An electron in a layer with a Coulomb-like wall potential and a magnetic field: Temple and Lehmann bounds

In effective atomic units, H = −½ d²/dz² − 1/z + 2(z − 1)² acts in the 1D continuum region 0 < z < 2, with ψ = 0 on both walls. A magnetic field B = 2 lies in the plane of the walls, and the momentum along them centres its parabola at z = 1. Enclose E, the lowest level.

Bounds, including intermediate ones, are rounded outwards (lower ones down, upper ones up). Gaps and percentages come from the printed numbers.

If E < ρ ≤ E₂, the second level, then (H − E)(H − ρ) ≥ 0. That gives Temple's E ≥ ⟨H⟩ − variance/(ρ − ⟨H⟩) whenever ⟨H⟩ < ρ. The terms 2 − 4z + 2z² are at least 0. Removing the wall at z = 2 lowers every level, to the Coulomb level n = 2, so E₂ ≥ −1²/(2·2²) = −0.1250. A share 0.32 of the kinetic energy holds −1/z above its level n = 1, −0.5/0.32. The other 0.68 sees the empty cavity, whose second level exceeds 4.934, so E₂ ≥ 0.68·4.934 − 0.5/0.32 ≥ 1.792. The tangent 1/z ≤ (1/8)/z² + 2 turns the empty cavity's Bessel order 1/2 into 0. That function's second positive zero exceeds 5.52, so E₂ ≥ 5.52²/8 − 2 ≥ 1.808. Rounding down, take ρ = 1.8.

Put z = 2x and write ψ = f(x). On 0 < x < 1,
  Hf = [−x f″ − (4 − 16x + 64x² − 64x³)f]/(8x).
The measure is dx, and f needs f(0) = 0 and f(1) = 0. The first three basis functions are
  f₁ = x − x²,  Hf₁ = −1/4 + (5/2)x − 10x² + 16x³ − 8x⁴
  f₂ = x² − x³,  Hf₂ = −1/4 + (1/4)x + (5/2)x² − 10x³ + 16x⁴ − 8x⁵
  f₃ = x³ − x⁴,  Hf₃ = −(3/4)x + x² + (5/2)x³ − 10x⁴ + 16x⁵ − 8x⁶
i, j | ⟨fᵢ, fⱼ⟩ | ⟨fᵢ, Hfⱼ⟩ | ⟨Hfᵢ, Hfⱼ⟩
1, 1 | 1/30 | 1/105 | 137/5040
1, 2 | 1/60 | 1/112 | 419/10080
2, 2 | 1/105 | 29/2520 | 923/13860
1, 3 | 1/105 | 37/5040 | 481/11088
2, 3 | 1/168 | 17/1680 | 2581/36960
3, 3 | 1/252 | 533/55440 | 59909/720720

Alone, f₁ has ⟨H⟩ = 2/7 ≈ 0.286 and variance 0.7338. Subtracting 0.7338/1.514 ≈ 0.485 gives E ≥ −0.199.
The 2×2 secular equation 336ε² − 1496ε + 253 = 0 has roots 0.17609 and 4.2763 (rounded up), so E ≤ 0.17609. Lehmann's vector, which maximizes the Temple bound, is near
  f = 5f₁ − 3f₂ = 5x − 8x² + 3x³,
  Hf = −1/2 + (47/4)x − (115/2)x² + 110x³ − 88x⁴ + 24x⁵,
with ⟨H⟩ = 31/176 ≈ 0.1761 and variance 0.04508. Subtracting 0.04508/1.624 ≈ 0.0278 gives E ≥ 0.1483.
The 3×3 secular equation 3168ε³ − 49920ε² + 157344ε − 25927 = 0 has roots 0.17432, 4.0823 and 11.501 (rounded up), so E ≤ 0.17432. Lehmann's vector is near
  f = 66f₁ − 41f₂ + f₃ = 66x − 107x² + 42x³ − x⁴,
  Hf = −25/4 + 154x − (1523/2)x² + (2937/2)x³ − 1194x⁴ + 344x⁵ − 8x⁶,
with ⟨H⟩ ≈ 0.1763 and variance 0.04514. Subtracting 0.04514/1.624 ≈ 0.0278 gives E ≥ 0.1485.

More polynomials close the gap, which is given relative to Δ = E₂ − E ≈ 3.72:
functions | Ritz upper | Temple with Ritz's vector | Lehmann lower | gap/Δ | seconds
1 | 0.29 | −0.20 | −0.20 | 0.13 | 0.002
2 | 0.177 | 0.148 | 0.148 | 0.0078 | 0.002
3 | 0.175 | 0.130 | 0.148 | 0.0073 | 0.004
4 | 0.175 | 0.130 | 0.148 | 0.0073 | 0.02
6 | 0.1732996 | 0.1732917 | 0.1732948 | 1.3e-6 | 0.008
8 | 0.1732994 | 0.1732937 | 0.1732972 | 5.9e-7 | 0.01
11 | 0.173299338393 | 0.173299338319 | 0.173299338371 | 5.9e-12 | 0.02

The lower bound that each floor gives, with three functions (the last is min Hψ/ψ for a polynomial with one node):
floor | ρ | Lehmann
free atom | −0.125 | no bound
shared kinetic energy | 1.792 | 0.1485
inverse-square tangent | 1.808 | 0.1488
local energy | 3.89 | 0.1644
At ρ = 1.8, raising the lower bound from 0.148 to 0.173299338371 closes 94% of the 3-function gap.

The lowest level of H + gz is concave in g, with slope ⟨z⟩. Local-energy bounds put it above 0.1821195 at g = 0.01, above 0.1644722 at g = −0.01 and below 0.1732994 at g = 0. The two chords give 0.88201 ≤ ⟨z⟩ ≤ 0.88272.